# A lower bound from local energies: 4 electrons in 4 orbitals of dihydroxycarbene with its C–O3–H5 angle at 85°

Dihydroxycarbene (CH₂O₂, SMILES O[C]O, with its heavy atoms numbered from the left), with its C–O3–H5 angle set to 85°. Bond lengths in Å: O3–H5 0.99. We keep 4 electrons in 4 atom-centred combinations of RHF/def2-SVP orbitals, and freeze the other 20. They are 1 = sp(O3→H5), 2 = s(H5), 3 = p(O3), 4 = p(C). Only the Coulomb integrals (pp|qq) and the larger exchange integrals (pq|pq) are kept, and the mean field of the others is included in h.

H = Σ h_pq E_pq + ½ Σ (pq|rs) (E_pq E_rs − δ_qr E_ps), where E_pq = a†_p↑ a_q↑ + a†_p↓ a_q↓. It is defined by these rounded integrals, in units of 10 millihartree, with h_pq = h_qp and (pq|rs) = (qp|rs) = (rs|pq). Any others are zero.
h11 = −290, h22 = −181, h33 = −260, h44 = −122, h12 = −42, h34 = −15
(11|11) = 101, (11|22) = 53, (11|33) = 78, (11|44) = 34, (22|22) = 80, (22|33) = 43, (22|44) = 30, (33|33) = 80, (33|44) = 35, (44|44) = 61
(13|13) = 7

Proved bounds are rounded outwards, and the gaps between them come from the printed numbers. Means, estimates and other approximate numbers below are rounded one at a time, so a list of them can miss its exact total in the last digit, and one that shows as zero may just be small. The bounds and gains that are used to compare choices come from unrounded coefficients, so a proof with rounded ones can differ from them. Choices that are combined are tuned again together, so their gains do not simply add.

The aim is to bound the lowest energy E with two up and two down electrons from below, using only a guess at the sizes of the ground state's amplitudes.

## A trial state

For an upper bound use a Gutzwiller state ψ. Start from the determinant with these molecular orbitals, given as unnormalized combinations of orbitals 1 to 4:
two electrons in each of (20, 13, 0, 0) and (0, 0, 10, 3)
Expand it in occupations of the original orbitals, and multiply each term by g_p for every doubly occupied p, with g = (0.8, 0.8, 0.75, 0.75).
Let z1 be the number of electrons in orbital 1 minus one, m1 its up electrons minus its down electrons, and so on. Summing exactly over the determinants of ψ gives, after rounding,
⟨z⟩ ≈ (0.33, −0.33, 0.75, −0.75)
⟨z²⟩ ≈ (0.47, 0.47, 0.76, 0.76)
The off-diagonal elements of h contribute −97.40 to its energy and the rest of H −608.84, both rounded up, so E ≤ −706.24.

## One square for each pair of determinants

Choose any positive number u_I for each determinant I. If H connects I and J by the element t, take the vector v = u_J |I⟩ ± u_I |J⟩, with the sign of t. The nonnegative operator |t| v v†/(u_I u_J) has that same element, and has |t| u_J/u_I and |t| u_I/u_J on its diagonal. Subtracting one of these for every such pair leaves a diagonal operator, with the values
e_I = H_II − Σ_J |H_IJ| u_J/u_I, summed over J ≠ I.
So E is at least the lowest of these local energies, which is Barta's inequality. The off-diagonal elements of H are the h_pq, for an electron that moves between p and q, and the exchange integrals (pq|pq), for two opposite spins that change places or a pair that moves. Measure the local energies from −623, the lowest H_II, and write a determinant by what each orbital holds.

Taking every u = 1 gives Gershgorin's bound.

The lowest local energies are those of these determinants, and of any with the same sum:
|↑↓20⟩: 0 − 2·42 − 2·15 = −114
|2020⟩: 2 − 2·42 − 2·15 = −112
|20↑↓⟩: 14 − 2·42 − 2·15 = −100
So E ≥ −623 − 114 = −737. The mean local energy, weighted by u², is about −3.44.
That mean is the energy of u itself when the signs are ignored, so no choice of u can give a bound above it.

## Improving the guess

Raising u for a determinant raises its own local energy and lowers its neighbours'. So u should grow where the local energy is lowest. Take u to be a product of factors g^f, like a Jastrow factor, where each f is a simple function of the occupations. These are the families to try:
- each orbital's charge: z1, z2, z3, z4
- Gutzwiller factors: z1², z2², z3², z4²
- spins across the strong hops: m1 m2, m3 m4
- charges across the strong hops: z1 z2, z3 z4
- both ends of a strong hop charged: z1² z2², z3² z4²
- other pairs of charges: z1 z3, z1 z4, z2 z3, z2 z4
- other coupled spins: m1 m3
A family is promising if it accounts for much of the variation in the local energy. So each round shows the share of its variance, weighted by u², that a least-squares fit gains from the family. But the bound depends only on the lowest local energies, so a family helps only if it tells those determinants from their neighbours. The last column is the lowest local energy with that family added, when all the g are tuned to make it highest (computed, not proved). We take the best by that column, for up to four rounds. After each choice we tune the g with a preference for values near 1, round them, and then adjust them in steps of 0.01 to raise the bound. That preference, as well as the rounding, can leave the bound below the value in the table.

## Round 1

| family | share of the variance | lowest local energy |
| --- | --- | --- |
| each orbital's charge | 64% | −97.7 |
| Gutzwiller factors | 9% | −107.6 |
| spins across the strong hops | 20% | −107.6 |
| charges across the strong hops | 9% | −107.6 |
| both ends of a strong hop charged | 0% | −107.6 |
| other pairs of charges | 24% | −114.0 |
| other coupled spins | 2% | −114.0 |

Take each orbital's charge. Tuning, rounding and adjusting the g gives
u = 1.14^(z1) · 0.89^(z2) · 1.65^(z3) · 0.61^(z4)

The lowest local energies are those of these determinants, and of any with the same sum, where the ratios are shown rounded:
|↑↓20⟩: 0 − 42·1.2809 − 42·0.7807 − 30·0.3697 ≈ −97.68
|20↑↓⟩: 14 − 84·0.7807 − 15·2.7049 − 15·0.3697 ≈ −97.70
|↑↓↑↓⟩: 36 − 42·1.2809 − 15·2.7049 − 42·0.7807 − 15·0.3697 ≈ −96.71
So E ≥ −623 − 97.7 = −720.7. The mean local energy, weighted by u², is about −47.95.

## Round 2

| family | share of the variance | lowest local energy |
| --- | --- | --- |
| Gutzwiller factors | 13% | −90.0 |
| spins across the strong hops | 41% | −90.0 |
| charges across the strong hops | 21% | −90.6 |
| both ends of a strong hop charged | 3% | −90.0 |
| other pairs of charges | 43% | −95.2 |
| other coupled spins | 4% | −97.7 |

Take Gutzwiller factors. Tuning, rounding and adjusting the g gives
u = 1.11^(z1) · 0.78^(z2) · 1.7^(z3) · 0.68^(z4) · 0.91^(z1²) · 0.91^(z2²) · 0.87^(z3²) · 0.87^(z4²)

The lowest local energies are those of these determinants, and of any with the same sum, where the ratios are shown rounded:
|↑↓20⟩: 0 − 42·1.1785 − 42·0.5819 − 30·0.5285 ≈ −89.79
|20↑↓⟩: 14 − 84·0.8486 − 15·1.8923 − 15·0.3028 ≈ −90.21
|0220⟩: 73 − 84·1.7185 − 30·0.5285 − 7·0.4263 ≈ −90.19
So E ≥ −623 − 90.21 = −713.21. The mean local energy, weighted by u², is about −42.99.

## Round 3

| family | share of the variance | lowest local energy |
| --- | --- | --- |
| spins across the strong hops | 31% | −90.0 |
| charges across the strong hops | 30% | −89.5 |
| both ends of a strong hop charged | 16% | −90.0 |
| other pairs of charges | 35% | −84.2 |
| other coupled spins | 5% | −90.0 |

Take other pairs of charges. Tuning, rounding and adjusting the g gives
u = 1.11^(z1) · 0.66^(z2) · 2.14^(z3) · 0.64^(z4) · 0.91^(z1²) · 0.9^(z2²) · 0.88^(z3²) · 0.88^(z4²) · 1.12^(z1 z3) · 1.22^(z1 z4) · 1.22^(z2 z3) · 1.12^(z2 z4)

The lowest local energies are those of these determinants, and of any with the same sum, where the ratios are shown rounded:
|↑↓20⟩: 0 − 42·1.1609 − 42·0.5778 − 30·0.3862 ≈ −84.61
|↑↓↑↓⟩: 36 − 42·1.3774 − 15·2.5894 − 42·0.4870 − 15·0.2316 ≈ −84.62
|↑↓↓↑⟩: 43 − 42·1.3774 − 15·2.5894 − 42·0.4870 − 7·1.0000 − 15·0.2316 ≈ −84.62
So E ≥ −623 − 84.62 = −707.62. The mean local energy, weighted by u², is about −52.80.

## Round 4

| family | share of the variance | lowest local energy |
| --- | --- | --- |
| spins across the strong hops | 22% | −84.2 |
| charges across the strong hops | 0% | −84.2 |
| both ends of a strong hop charged | 1% | −84.2 |
| other coupled spins | 6% | −84.2 |

None of these beats the previous table's best by more than 2 millihartree, so stop.

## Where the slack is

The bound is about 1.38 below the upper bound. In ψ the squares account for 0.91 of that, and local energies above the lowest for 0.46. Rounding accounts for the remaining 0.01. A perfect u would give about −706.70 (computed, not proved), which is the lowest energy if every off-diagonal element of H is made negative. That is E itself, to these digits, so the fermions' signs cost nothing here.

## Result

So −707.62 ≤ E ≤ −706.24 is proved for this Hamiltonian. The window is 1.38 wide (about 14 millihartree). Diagonalizing in floating point gives E ≈ −706.70, which isn't part of the proof.

# The same method for 4 electrons in 4 orbitals of dihydroxycarbene with its C–O3–H5 angle at 165°

Dihydroxycarbene (CH₂O₂, SMILES O[C]O, with its heavy atoms numbered from the left), with its C–O3–H5 angle set to 165°. Bond lengths in Å: O3–H5 0.99. We keep 4 electrons in 4 atom-centred combinations of RHF/def2-SVP orbitals, and freeze the other 20. They are 1 = sp(O3→H5), 2 = s(H5), 3 = p(O3), 4 = p(C). Only the Coulomb integrals (pp|qq) and the larger exchange integrals (pq|pq) are kept, and the mean field of the others is included in h.

H = Σ h_pq E_pq + ½ Σ (pq|rs) (E_pq E_rs − δ_qr E_ps), where E_pq = a†_p↑ a_q↑ + a†_p↓ a_q↓. It is defined by these rounded integrals, in units of 10 millihartree, with h_pq = h_qp and (pq|rs) = (qp|rs) = (rs|pq). Any others are zero.
h11 = −314, h22 = −178, h33 = −258, h44 = −110, h12 = −47, h34 = −15
(11|11) = 108, (11|22) = 55, (11|33) = 79, (11|44) = 31, (22|22) = 73, (22|33) = 43, (22|44) = 22, (33|33) = 79, (33|44) = 35, (44|44) = 61
(13|13) = 10

The aim is to bound the lowest energy E with two up and two down electrons from below, using only a guess at the sizes of the ground state's amplitudes.

## A trial state

For an upper bound use a Gutzwiller state ψ. Start from the determinant with these molecular orbitals, given as unnormalized combinations of orbitals 1 to 4:
two electrons in each of (5, 3, 0, 0) and (0, 0, 10, 3)
Expand it in occupations of the original orbitals, and multiply each term by g_p for every doubly occupied p, with g = (0.85, 0.85, 0.75, 0.75).
Summing exactly over the determinants of ψ gives, after rounding,
⟨z⟩ ≈ (0.41, −0.41, 0.75, −0.75)
⟨z²⟩ ≈ (0.53, 0.53, 0.76, 0.76)
The off-diagonal elements of h contribute −104.58 to its energy and the rest of H −635.99, both rounded up, so E ≤ −740.57.

## One square for each pair of determinants

The off-diagonal elements of H are the h_pq, for an electron that moves between p and q, and the exchange integrals (pq|pq), for two opposite spins that change places or a pair that moves. Measure the local energies from −661, the lowest H_II, and write a determinant by what each orbital holds.

Taking every u = 1 gives Gershgorin's bound.

The lowest local energies are those of these determinants, and of any with the same sum:
|2020⟩: 0 − 2·47 − 2·15 = −124
|20↑↓⟩: 18 − 2·47 − 2·15 = −106
|↑↓20⟩: 21 − 2·47 − 2·15 = −103
So E ≥ −661 − 124 = −785. The mean local energy, weighted by u², is about 11.64.

## Improving the guess

Take u to be a product of factors g^f, like a Jastrow factor, where each f is a simple function of the occupations. These are the families to try:
- each orbital's charge: z1, z2, z3, z4
- Gutzwiller factors: z1², z2², z3², z4²
- spins across the strong hops: m1 m2, m3 m4
- charges across the strong hops: z1 z2, z3 z4
- both ends of a strong hop charged: z1² z2², z3² z4²
- other pairs of charges: z1 z3, z1 z4, z2 z3, z2 z4
- other coupled spins: m1 m3
The last column is the lowest local energy with that family added, when all the g are tuned to make it highest (computed, not proved).

## Round 1

| family | share of the variance | lowest local energy |
| --- | --- | --- |
| each orbital's charge | 66% | −91.0 |
| Gutzwiller factors | 7% | −106.4 |
| spins across the strong hops | 18% | −106.4 |
| charges across the strong hops | 11% | −106.4 |
| both ends of a strong hop charged | 0% | −106.4 |
| other pairs of charges | 24% | −106.4 |
| other coupled spins | 2% | −124.0 |

Take each orbital's charge. Tuning, rounding and adjusting the g gives
u = 1.18^(z1) · 0.85^(z2) · 1.53^(z3) · 0.66^(z4)

The lowest local energies are those of these determinants, and of any with the same sum, where the ratios are shown rounded:
|20↑↓⟩: 18 − 94·0.72034 − 15·2.31818 − 15·0.43137 ≈ −90.96
|↑↓20⟩: 21 − 47·1.3882 − 47·0.7203 − 30·0.4314 ≈ −91.04
|↑↓↑↓⟩: 56 − 47·1.38824 − 15·2.31818 − 47·0.72034 − 15·0.43137 ≈ −84.35
So E ≥ −661 − 91.05 = −752.05. The mean local energy, weighted by u², is about −35.27.

## Round 2

| family | share of the variance | lowest local energy |
| --- | --- | --- |
| Gutzwiller factors | 10% | −84.0 |
| spins across the strong hops | 33% | −84.0 |
| charges across the strong hops | 19% | −84.7 |
| both ends of a strong hop charged | 1% | −84.0 |
| other pairs of charges | 39% | −87.7 |
| other coupled spins | 3% | −91.0 |

Take Gutzwiller factors. Tuning, rounding and adjusting the g gives
u = 1.19^(z1) · 0.74^(z2) · 1.7^(z3) · 0.67^(z4) · 0.93^(z1²) · 0.92^(z2²) · 0.88^(z3²) · 0.87^(z4²)

The lowest local energies are those of these determinants, and of any with the same sum, where the ratios are shown rounded:
|20↑↓⟩: 18 − 94·0.7268 − 15·1.9426 − 15·0.3017 ≈ −83.98
|↑↓20⟩: 21 − 47·1.3759 − 47·0.5321 − 30·0.5148 ≈ −84.12
|0220⟩: 113 − 94·1.8795 − 30·0.5148 − 10·0.4900 ≈ −84.02
So E ≥ −661 − 84.12 = −745.12. The mean local energy, weighted by u², is about −34.31.

## Round 3

| family | share of the variance | lowest local energy |
| --- | --- | --- |
| spins across the strong hops | 28% | −84.0 |
| charges across the strong hops | 30% | −83.5 |
| both ends of a strong hop charged | 17% | −84.0 |
| other pairs of charges | 34% | −80.5 |
| other coupled spins | 4% | −84.0 |

Take other pairs of charges. Tuning, rounding and adjusting the g gives
u = 1.26^(z1) · 0.69^(z2) · 1.99^(z3) · 0.58^(z4) · 0.92^(z1²) · 0.92^(z2²) · 0.86^(z3²) · 0.87^(z4²) · 1.29^(z1 z3) · 1.36^(z1 z4) · 1.36^(z2 z3) · 1.29^(z2 z4)

The lowest local energies are those of these determinants, and of any with the same sum, where the ratios are shown rounded:
|2020⟩: 0 − 94·0.7191 − 30·0.4330 ≈ −80.59
|20↑↓⟩: 18 − 94·0.647 − 15·2.310 − 15·0.242 ≈ −81.10
|0220⟩: 113 − 94·1.94110 − 30·0.35048 − 10·0.11719 ≈ −81.15
So E ≥ −661 − 81.15 = −742.15. The mean local energy, weighted by u², is about −53.46.

## Round 4

| family | share of the variance | lowest local energy |
| --- | --- | --- |
| spins across the strong hops | 25% | −80.5 |
| charges across the strong hops | 0% | −80.5 |
| both ends of a strong hop charged | 1% | −80.5 |
| other coupled spins | 6% | −80.5 |

None of these beats the previous table's best by more than 2 millihartree, so stop.

## Where the slack is

The bound is about 1.58 below the upper bound. In ψ the squares account for 0.78 of that, and local energies above the lowest for 0.79. Rounding accounts for the remaining 0.01. A perfect u would give about −740.90 (computed, not proved), which is the lowest energy if every off-diagonal element of H is made negative. That is E itself, to these digits, so the fermions' signs cost nothing here.

## Result

So −742.15 ≤ E ≤ −740.57 is proved for this Hamiltonian. The window is 1.58 wide (about 16 millihartree). Diagonalizing in floating point gives E ≈ −740.90, which isn't part of the proof.